Counting the bound states of a well between two plateaus

(a) A particle on the line has H = −d²/dx² + V with V = 2 tanh⁴x + 2 tanh³x + 8 tanh²x (ħ²/2m = 1). How many levels E₀ < E₁ < … lie below the continuum? Also enclose the highest of them.
(b) As in (a), with V = 2 tanh⁴x + 4 tanh³x + 8 tanh²x.

Bounds are rounded outwards (lower ones down, upper ones up). Gaps and percentages come from the rounded numbers as printed.

(a) Put t = tanh x ∈ (−1, 1), so that t′ = 1 − t² and V = 2t⁴ + 2t³ + 8t², which tends to 8 on the left and 12 on the right. The continuum starts at 8, which is also the min–max value of any level that doesn't exist.

The Rosen–Morse potential V₀ = 88t²/9 + 8t/9 has levels eₙ = 88/9 − (8/3 − n)² − (16/81)/(8/3 − n)² while 8/3 − n > 2/3, and a continuum from 80/9. Since
  V − V₀ + 8/9 = 2t⁴ + 2t³ − 16t²/9 − 8t/9 + 8/9 = (t + 1)[2(t − 2/3)²(t + 1) + 2t²/3] ≥ 0
min–max gives E₂ ≥ 80/9 − 8/9 = 8. So there are at most two levels.

Take φ = e^(−x/2) (sech x)^(3/2) and the orthogonal χ = (t + 1/3)φ. Matrix elements are taken as (g, Hh) = ∫(g′h′ + Vgh). Averaging over the normalized φ², (n + 3)⟨tⁿ⁺¹⟩ = n⟨tⁿ⁻¹⟩ − ⟨tⁿ⟩, so ⟨t⟩ = −1/3, ⟨t²⟩ = 1/3, ⟨t³⟩ = −1/5, ⟨t⁴⟩ = 1/5, ⟨t⁵⟩ = −1/7 and ⟨t⁶⟩ = 1/7. Then
  (φ, Hφ) = ⟨2t⁴ + 2t³ + 41t²/4 + 3t/2 + 1/4⟩ = 2/5 − 2/5 + 41/12 − 1/2 + 1/4 = 19/6
  (φ, Hχ) = ⟨2t⁵ + 8t⁴/3 + 149t³/12 + 65t²/12 − 3t/4 − 5/12⟩ = −2/7 + 8/15 − 149/60 + 65/36 + 1/4 − 5/12 = −188/315
  (χ, Hχ) = ⟨2t⁶ + 10t⁵/3 + 569t⁴/36 + 95t³/9 − 41t²/18 − 5t/3 + 25/36⟩ = 2/7 − 10/21 + 569/180 − 19/9 − 41/54 + 5/9 + 25/36 = 1276/945
  ‖χ‖² = ⟨t² + 2t/3 + 1/9⟩ = 1/3 − 2/9 + 1/9 = 2/9
The Ritz values solve (E − 19/6)(E − 638/105) = 17672/11025, so E₀ ≤ 647/140 − √((611/420)² + 17672/11025) < 2.693 and E₁ ≤ 647/140 + √((611/420)² + 17672/11025) < 6.550. That is below 8, so the count is exactly two.

The Rosen–Morse potential V₀ = 1333t²/144 + 31t/36 has levels eₙ = 1333/144 − (31/12 − n)² − (961/5184)/(31/12 − n)² while 31/12 − n > √62/12, and a continuum from 403/48. Since
  V − V₀ + 5/12 = 2t⁴ + 2t³ − 181t²/144 − 31t/36 + 5/12 = 2(t² + t/2 − 9/20)² + (31/720)(t + 14/31)² + 161/55800 ≥ 0
min–max gives E₁ ≥ 43381/6498 − 5/12 = 81347/12996.

So 6.259 ≤ E₁ ≤ 6.550, a gap of 19% of its binding energy (1.50). Numerically (uncertified) E₁ ≈ 6.5043. On the same scale the lower bound misses it by 16%, and the upper by 3.0%.

(b) Put t = tanh x ∈ (−1, 1), so that t′ = 1 − t² and V = 2t⁴ + 4t³ + 8t², which tends to 6 on the left and 14 on the right. The continuum starts at 6, which is also the min–max value of any level that doesn't exist.

The Rosen–Morse potential V₀ = 6t² has levels eₙ = 6 − (2 − n)² while 2 − n > 0, and a continuum from 6. Since
  V − V₀ = 2t⁴ + 4t³ + 2t² = 2t²(t + 1)² ≥ 0
min–max gives E₂ ≥ 6. So there are at most two levels.

Take φ = e^(−3x/4) (sech x)^(5/4) and the orthogonal χ = (t + 3/5)φ. Averaging over the normalized φ², (n + 5/2)⟨tⁿ⁺¹⟩ = n⟨tⁿ⁻¹⟩ − (3/2)⟨tⁿ⟩, so ⟨t⟩ = −3/5, ⟨t²⟩ = 19/35, ⟨t³⟩ = −47/105, ⟨t⁴⟩ = 23/55, ⟨t⁵⟩ = −1117/3003 and ⟨t⁶⟩ = 5303/15015. Then
  (φ, Hφ) = ⟨2t⁴ + 4t³ + 153t²/16 + 15t/8 + 9/16⟩ = 46/55 − 188/105 + 2907/560 − 9/8 + 9/16 = 4244/1155
  (φ, Hχ) = ⟨2t⁵ + 26t⁴/5 + 1057t³/80 + 669t²/80 + 7t/16 − 33/80⟩ = −2234/3003 + 598/275 − 7097/1200 + 12711/2800 − 21/80 − 33/80 = −1408/2275
  (χ, Hχ) = ⟨2t⁶ + 32t⁵/5 + 7433t⁴/400 + 1779t³/100 + 531t²/200 − 33t/20 + 121/400⟩ = 10606/15015 − 35744/15015 + 170959/22000 − 27871/3500 + 10089/7000 + 99/100 + 121/400 = 325568/375375
  ‖χ‖² = ⟨t² + 6t/5 + 9/25⟩ = 19/35 − 18/25 + 9/25 = 32/175
The Ritz values solve (E − 4244/1155)(E − 10174/2145) = 61952/29575, so E₀ ≤ 383/91 − √((8023/15015)² + 61952/29575) < 2.666 and E₁ ≤ 383/91 + √((8023/15015)² + 61952/29575) < 5.752. That is below 6, so the count is exactly two.

The Rosen–Morse potential V₀ = 117t²/16 + 9t/8 has levels eₙ = 117/16 − (9/4 − n)² − (81/256)/(9/4 − n)² while 9/4 − n > 3/4, and a continuum from 99/16. Since
  V − V₀ + 3/16 = 2t⁴ + 4t³ + 11t²/16 − 9t/8 + 3/16 = (t + 1)[(t − 1/4)²(2t + 47/16) + (1/16)(t + 1/4)²] ≥ 0
min–max gives E₁ ≥ 2219/400 − 3/16 = 134/25.

So 5.360 ≤ E₁ ≤ 5.752, a gap of 146% of its binding energy (0.269). Numerically (uncertified) E₁ ≈ 5.7313. On the same scale the lower bound misses it by 138%, and the upper by 7.7%.